Bound states of a network with nine attractive vertices and three leads

The wires are AC, BC, BE, CD, FG, GI, HJ, JM, KL of length 1; AB, EF, FH, HI, IK, LM of length 2. Half-infinite leads start at C and I (two of them). A continuous ψ has the energy ∫ψ′² + Σαψ(vertex)², with α = −3/2 at C, F, G, J and K; α = −1 at A and M; α = −1/2 at E and L; α = 0 at B, D, H and I. Count the levels λ = −κ² below the continuum, and bound them.

Bounds on λ and κ are rounded outwards (lower ones down, upper ones up), and for the supersolution κ coth κℓ is rounded down and κ/sinh κℓ up. Percentages and factors come from the printed bounds, and are rounded up.

For given vertex values, named after the vertices, the least energy is approached with ψ linear on the wires and nearly constant on the leads:

A²/2 + 5B²/2 + 3C²/2 + D² + E² + F²/2 + G²/2 + 2H² + 2I² + J²/2 + L² + M²/2 − AB − 2AC − 2BC − 2BE − 2CD − EF − 2FG − FH − 2GI − HI − 2HJ − IK − 2JM − 2KL − LM
= (D − C)² + (1/2)(A − B − 2C)² − (3/2)(C + 4B/3)² + (14/3)(B − 3E/14)² + (11/14)(E − 7F/11)² + (2/11)(F − 11G/2 − 11H/4)² − 5(G + 11H/20 + I/5)² + (171/80)(H + 4I/171 − 80J/171)² + (376/171)(I + J/94 − 171K/752)² + (3/94)(J + K/6 − 94M/3)² − (11/96)(K + 96L/11 − 16M/11)² + (107/11)(L − 43M/214)² − (13261/428)M².

With four negative squares, there are exactly four negative levels.

Cutting every wire at its midpoint lowers all levels, and forcing ψ = 0 at a vertex's neighbours raises the lowest. Either way, each attractive vertex is left at the centre of a star, whose κ solves one equation.

vertex | cut star | pinned star
A, M | κ[tanh(κ/2) + tanh(κ)] = 1, κ ≤ 0.888 | unbound: Σ1/ℓ = 3/2 ≥ 1
C | κ[1 + 3 tanh(κ/2)] = 3/2, κ ≤ 0.732 | unbound: Σ1/ℓ = 3 ≥ 3/2
E, L | κ[tanh(κ/2) + tanh(κ)] = 1/2, κ ≤ 0.602 | unbound: Σ1/ℓ = 3/2 ≥ 1/2
F | κ[tanh(κ/2) + 2 tanh(κ)] = 3/2, κ ≤ 0.845 | unbound: Σ1/ℓ = 2 ≥ 3/2
G, J | κ[2 tanh(κ/2)] = 3/2, κ ≤ 1.307 | unbound: Σ1/ℓ = 2 ≥ 3/2
K | κ[tanh(κ/2) + tanh(κ)] = 3/2, κ ≤ 1.133 | unbound: Σ1/ℓ = 3/2 ≥ 3/2

So λ₁ ≥ −1.71. No pinned star binds, though the network does.

For given vertex values, the least energy plus κ²∫ψ² is a quadratic form. Its matrix Q has the diagonal α + κ×(leads) + Σκ coth κℓ and the off-diagonals −κ/sinh κℓ. At κ = 0.91, (κ coth κℓ, κ/sinh κℓ) is (1.261, 0.875) for ℓ = 1; (0.959, 0.303) for ℓ = 2. Rounded down and applied to (2, 2, 2, 2, 4, 12, 16, 16, 6, 50, 32, 24, 42), Q gives

A: 1.220×2 − 0.303×2 − 0.875×2 = 0.084
B: 3.481×2 − 0.303×2 − 0.875×(2 + 4) = 1.106
C: 3.193×2 − 0.875×(2 + 2 + 2) = 1.136
D: 1.261×2 − 0.875×2 = 0.772
E: 1.720×4 − 0.875×2 − 0.303×12 = 1.494
F: 1.679×12 − 0.303×(4 + 16) − 0.875×16 = 0.088
G: 1.022×16 − 0.875×(12 + 6) = 0.602
H: 3.179×16 − 0.303×(12 + 6) − 0.875×50 = 1.66
I: 4.999×6 − 0.875×16 − 0.303×(16 + 32) = 1.45
J: 1.022×50 − 0.875×(16 + 42) = 0.35
K: 0.720×32 − 0.303×6 − 0.875×24 = 0.222
L: 1.720×24 − 0.875×32 − 0.303×42 = 0.554
M: 1.220×42 − 0.875×50 − 0.303×24 = 0.218

Such a positive vector with no negative row (a supersolution) makes Q positive semidefinite, so λ₁ ≥ −0.8281. In general Q has one negative pivot for each level below −κ². Take the pivots from A to M.

At κ = 0.901 they are 1.21, 3.39, 2.18, 0.905, 1.43, 1.59, 0.532, 3.05, 3.41, 0.754, 0.681, 0.580, 0.0031, and at 0.9 the negative one is M's −0.0033, so −0.8119 ≤ λ₁ ≤ −0.8100.
At κ = 0.755 they are 1.02, 3.08, 1.50, 0.630, 1.08, 1.23, 0.194, 2.40, −0.939, 0.896, 0.592, 0.113, 0.0037, and at 0.754 the negative ones are I's −1.0 and M's −0.021, so −0.5701 ≤ λ₂ ≤ −0.5685.
At κ = 0.742 they are 1.00, 3.05, 1.44, 0.595, 1.04, 1.20, 0.159, 2.26, −2.57, 0.717, 0.533, −0.068, 0.016, and at 0.741 the negative ones are I's −2.7, L's −0.079 and M's −0.0090, so −0.5506 ≤ λ₃ ≤ −0.5490.
At κ = 0.641 they are 0.881, 2.85, 0.916, 0.179, −0.269, 1.68, 0.247, 2.35, −0.236, 1.35, 0.566, −0.163, 1.26, and at 0.64 the negative ones are E's −0.33, I's −1.1, L's −0.54 and M's −0.51, so −0.4109 ≤ λ₄ ≤ −0.4096.

Against those upper bounds, κ² of the deepest cut stars overstates the binding energies by at most a factor of 2.2, a factor of 3.1, a factor of 2.4 and 93%, and the supersolution, with κ set just above the numerical ground state's, overstates the first by at most 2.3%.